Two-sided bounds on the π ionization energies of 4-nitroaniline

4-Nitroaniline, C₆H₆N₂O₂, has the SMILES Nc1ccc([N+](=O)[O-])cc1, whose order numbers its heavy atoms. It is held planar, with these (y, z) in Å and their images under y → −y: N1 (0, −2.80), C2 (0, −1.43), C3 (1.22, −0.71), C4 (1.22, 0.67), C5 (0, 1.36), N6 (0, 2.82), O7 (1.09, 3.40), H on N1 (−0.86, −3.32). The other hydrogens lie on the outer bisectors, with C–H = 1.09 Å. Ĥ is the Coulomb Hamiltonian of 8 of its 12 valence π electrons (64 electrons in all are frozen) in 8 orbitals: π₃² π₄² π₅² π₆² of Hartree–Fock (RHF) in 6-31G, and the 4 virtual π combinations closest to the STO-3G space. Its rounded integrals define a finite-basis problem, not the continuum one. Energies are in eV, with totals counted from E(RHF) = −488.991 Eh. The Fock levels are π₃ −13.04 (39% on N1), π₄ −11.72 (50% each on O7 and O8), π₅ −10.19 (26% each on C10 and C3), π₆ −8.77 (27% on C5), π₇ 2.76 (31% on N6), π₈ 5.64 (27% each on C4 and C9), π₉ 6.40 (30% on C2) and π₁₀ 11.72 (18% on C2). Percentages are uncertified weights of orbitals on atoms and, below, of vectors in excitations i → a of the RHF determinant (only the largest are listed).

ψ is the lowest of 900 ¹A₁ states (in C₂v). Bound the vertical ionization energies I₁ ≤ I₂ ≤ …, counted within each symmetry, to ²B₁ and ²A₂ states of C₆H₆N₂O₂⁺ in the same orbitals, with trial spaces of up to n + 1 holes and n particles (1h, 2h1p, …) and sharp floors under higher levels. Bounds are rounded outwards. Widths are taken from the printed bounds; other table entries, intermediate steps and diagnostics use unrounded values.

As exceptions, the intervals for I + ε and comparisons between bounds come from the printed numbers. In the tables, the Ritz value θ₁ is an upper bound, and so is rounded up.

A converged Temple bound fixes ψ's energy at −2.1872. Counted from there, Ritz values θ_j are upper bounds on I_j. Let W be the Gram matrix of their residuals, with W₁₁ = σ₁². Let β_m be level m + 1, rounded down after an untimed diagonalization and proved by a Cholesky factorization, so that I_(m+1) ≥ β_m. If θ_m < β_m, the eigenvalues of the m×m matrix θ_j δ_jk − W_jk/√((β_m − θ_j)(β_m − θ_k)) are lower bounds on I₁ to I_m (Lehmann; Temple for m = 1).

²B₁ has 1182 states, beginning with 84% π₆ hole, 71% π₃ hole, 77% π₄ π₅ → π₇ and 29% π₆² → π₉, and β₁ = 11.88, β₂ = 13.23 and β₃ = 15.07. The bare π₆ hole has θ = 8.774 + 2.187, and 22% of its variance is from 2h1p terms; its largest part is 22% π₄² π₆ → π₇². At 3h2p, θ₁ = 8.544, θ₂ = 12.243, W₁₁ = 6.657, W₂₂ = 9.372 and |W₁₂| = 1.426. Temple gives I₁ ≥ 8.544 − 6.657/(11.88 − 8.544) ≈ 6.54. For m = 2 the diagonal is 8.544 − 6.657/4.686 = 7.12 and 12.243 − 9.372/0.987 = 2.75, and the coupling 1.426/√(4.686×0.987) = 0.663, so I₁ ≥ 2.65 and I₂ ≥ 7.22.
space | size | ms | θ₁ | σ₁ | I₁ ≥ (m = 1) | I₁ ≥ (m = 2) | I₁ ≥ (m = 3) | I₂ without β₁
1h | 2 | 2 | 10.97 | 6.67 | −37.44 | – | – | ≤ 15.23
2h1p | 34 | 2 | 10.20 | 6.04 | −11.49 | – | −117 | [−19.06, 13.91]
3h2p | 206 | 5 | 8.55 | 2.58 | 6.54 | 2.65 | 1.30 | [7.44, 12.25]
4h3p | 591 | 26 | 8.43 | 1.79 | 7.49 | 7.72 | 7.93 | [10.73, 12.00]
5h4p | 973 | 110 | 8.346 | 0.458 | 8.286 | 8.302 | 8.314 | [11.78, 11.90]
6h5p | 1147 | 180 | 8.3428 | 0.199 | 8.3315 | 8.3345 | 8.3368 | [11.865, 11.889]
At 6h5p, m = 3 is 1.9 times as tight as Temple. At 3h2p, m = 3 is 3.6 times looser than Temple.

²A₂ has 1170 states, beginning with 82% π₅ hole, 47% π₄ hole, 29% π₄ π₆ → π₇ and 40% π₆² → π₈, and β₁ = 10.33, β₂ = 13.62 and β₃ = 15.68. The bare π₅ hole has θ = 10.190 + 2.187, and 18% of its variance is from 2h1p terms; its largest part is 26% π₄² π₅ → π₇². At 4h3p, Temple gives I₁ ≥ 10.031 − 1.574²/(10.33 − 10.031) ≈ 1.74.
space | size | ms | θ₁ | σ₁ | I₁ ≥ (m = 1) | I₁ ≥ (m = 2) | I₁ ≥ (m = 3) | I₂ without β₁
1h | 2 | 2 | 12.38 | 6.17 | – | – | – | ≤ 13.92
2h1p | 34 | 3 | 11.61 | 5.50 | – | −5.84 | −352 | [3.42, 11.81]
3h2p | 206 | 5 | 10.16 | 2.38 | −21.61 | 7.33 | 2.56 | [9.14, 10.73]
4h3p | 585 | 26 | 10.04 | 1.57 | 1.74 | 9.33 | 9.58 | [10.03, 10.38]
5h4p | 967 | 110 | 9.970 | 0.378 | 9.572 | 9.930 | 9.944 | [10.302, 10.339]
6h5p | 1137 | 150 | 9.9672 | 0.142 | 9.9118 | 9.9616 | 9.9636 | [10.3336, 10.3355]
At 4h3p, m = 3 is 18 times as tight as Temple.

The best bounds, including those from β, compare with Koopmans' theorem (ε is the Fock level, as rounded) as follows, for the distinct tabulated levels enclosed to within 2 eV:
state | largest part | I | width/I | Koopmans' −ε | I + ε
1 ²B₁ | 84% π₆ hole | [8.3368, 8.3428] | 0.072% | 8.77 | [−0.4332, −0.4272]
1 ²A₂ | 82% π₅ hole | [9.9636, 9.9672] | 0.036% | 10.19 | [−0.2264, −0.2228]
2 ²A₂ | 47% π₄ hole | [10.3336, 10.3355] | 0.018% | – | –
2 ²B₁ | 71% π₃ hole | [11.88, 11.889] | 0.076% | 13.04 | [−1.160, −1.151]